A particle in a polyiamond of 19 triangles

·· ▲A ·· ·· ·· ·· ·· ··
▲B ▼C ▲D ▼E ▲F ▼G ·· ··
·· ▲H ▼I ▲J ▼K ▲L ▼M ▲N
▲O ▼P ·· ▼Q ·· ▼R ▲S ··

These equilateral triangles of side 1 are joined along their common edges. Bound the lowest eigenvalue λ₁ of the continuum −∇² with hard walls. Which corners limit the accuracy?

Bounds are rounded outwards (lower ones down, upper ones up), and the tabulated levels μ are rounded down. Gaps come from the printed bounds.

The area is 19√3/4, so Faber–Krahn gives λ₁ ≥ 2.208. Along the three lattice directions, chord lengths ℓ are at most (4, 3, 3) in I, J and K; (3, 3, 3) in D, E and F; (4, 3, 2) in L. Each chord costs at least π²/ℓ², |∇ψ|² is 2/3 of the three squared derivatives' sum, and no triangle, listed or not, has a smaller Σ1/ℓ² than the first, so λ₁ ≥ (2π²/3)(1/16 + 1/9 + 1/9) ≥ 1.873.

Crouzeix–Raviart functions are linear on each triangle and match only at edge midpoints. Their lowest level μ obeys μu = 16u − 4s, where s sums u over the other edges of an edge's two triangles. By Collatz–Wielandt, the largest s/u for any positive u on the 19 inner edges bounds μ from below:

edge | u | s | s/u ≤
AC | 28 | 28 + 63 = 91 | 3.250
BC | 28 | 28 + 63 = 91 | 3.250
CD | 63 | 28 + 28 + 64 + 86 = 206 | 3.270
DE | 64 | 63 + 86 + 60 = 209 | 3.266
DI | 86 | 63 + 64 + 61 + 93 = 281 | 3.268
EF | 60 | 64 + 45 + 87 = 196 | 3.267
FG | 45 | 60 + 87 = 147 | 3.267
FK | 87 | 60 + 45 + 98 + 82 = 285 | 3.276
HI | 61 | 86 + 21 + 93 = 200 | 3.279
HP | 21 | 61 + 7 = 68 | 3.239
IJ | 93 | 86 + 61 + 98 + 59 = 304 | 3.269
JK | 98 | 87 + 93 + 59 + 82 = 321 | 3.276
JQ | 59 | 93 + 98 = 191 | 3.238
KL | 82 | 87 + 98 + 42 + 42 = 269 | 3.281
LM | 42 | 82 + 42 + 13 = 137 | 3.262
LR | 42 | 82 + 42 + 13 = 137 | 3.262
MN | 13 | 42 | 3.231
OP | 7 | 21 | 3.000
RS | 13 | 42 | 3.231

So μ ≥ 16 − 4×269/82 = 118/41, from KL. Liu's bound 1/λ₁ ≤ 1/μ + (0.1893h)² allows for what such functions miss on triangles of side h. With h = 1 it gives λ₁ ≥ 2.608. From above, take a continuous piecewise linear ψ with these values on the lattice with h = 1/2, where dots lie on the wall:

         ·
       ·   ·
     ·   2   ·   ·   ·   ·   ·
   ·   2   7  12  12   6   ·
 ·   ·   ·  14  19  14   ·   ·   ·
       ·   7  14  15   8   3   1   ·
     ·   2   ·   7   ·   3   ·   ·   ·
   ·   0   ·   ·   ·   ·   1   ·
 ·   ·   ·       ·       ·   ·   ·

With Σψ² = 1741 and Σψψ′ = 3713 over neighbouring pairs, λ₁ ≤ 32(5223 − 3713)/(5223 + 3713) ≤ 5.408. On finer meshes, the same two methods give:

h | edges | μ | lower | upper | gap/upper | time
1/2 | 95 | 3.777 | 3.653 | 5.397 | 32% | 10 ms
1/4 | 418 | 4.1513 | 4.113 | 4.752 | 13% | 20 ms
1/8 | 1748 | 4.306 | 4.295 | 4.545 | 5.5% | 40 ms
1/16 | 7144 | 4.370 | 4.367 | 4.469 | 2.3% | 0.3 s (also bounding λ₂ to λ₅)

The finest mesh also proves λ₂ ≥ ρ = 8.58. For a normalized trial state u of energy Λ < ρ and a field σ with div σ = −Λu, let η² = ∫|σ − ∇u|². Lehmann–Goerisch gives 1/λ₁ ≤ 1/Λ + ρη²/(Λ²(ρ − Λ)).

degree | triangles | η² | lower | upper Λ | gap/upper | time
2 | 76 | 0.188 | 4.18 | 4.55 | 8.1% | 9 ms
4 | 76 | 0.0493 | 4.348 | 4.449 | 2.3% | 10 ms
2 | 204, graded | 0.028 | 4.385 | 4.443 | 1.3% | 20 ms
4 | 332, graded | 0.000232 | 4.41765 | 4.418135 | 0.011% | 40 ms

At a corner of angle θ, ψ grows as r to the power 180°/θ. With degree 4 and no grading, the small triangles that touch singular corners hold these shares of η²:

corner shared by | angle | exponent | share
JKLQR | 300° | 3/5 | 26.8%
FGKLM | 300° | 3/5 | 23.9%
BCDHI | 300° | 3/5 | 22.3%
HIJPQ | 300° | 3/5 | 22.1%
ACDE | 240° | 3/4 | 2.4%
LMNRS | 300° | 3/5 | 2.2%
the other three together | – | – | <0.1%

The rest of the mesh holds 0.3%.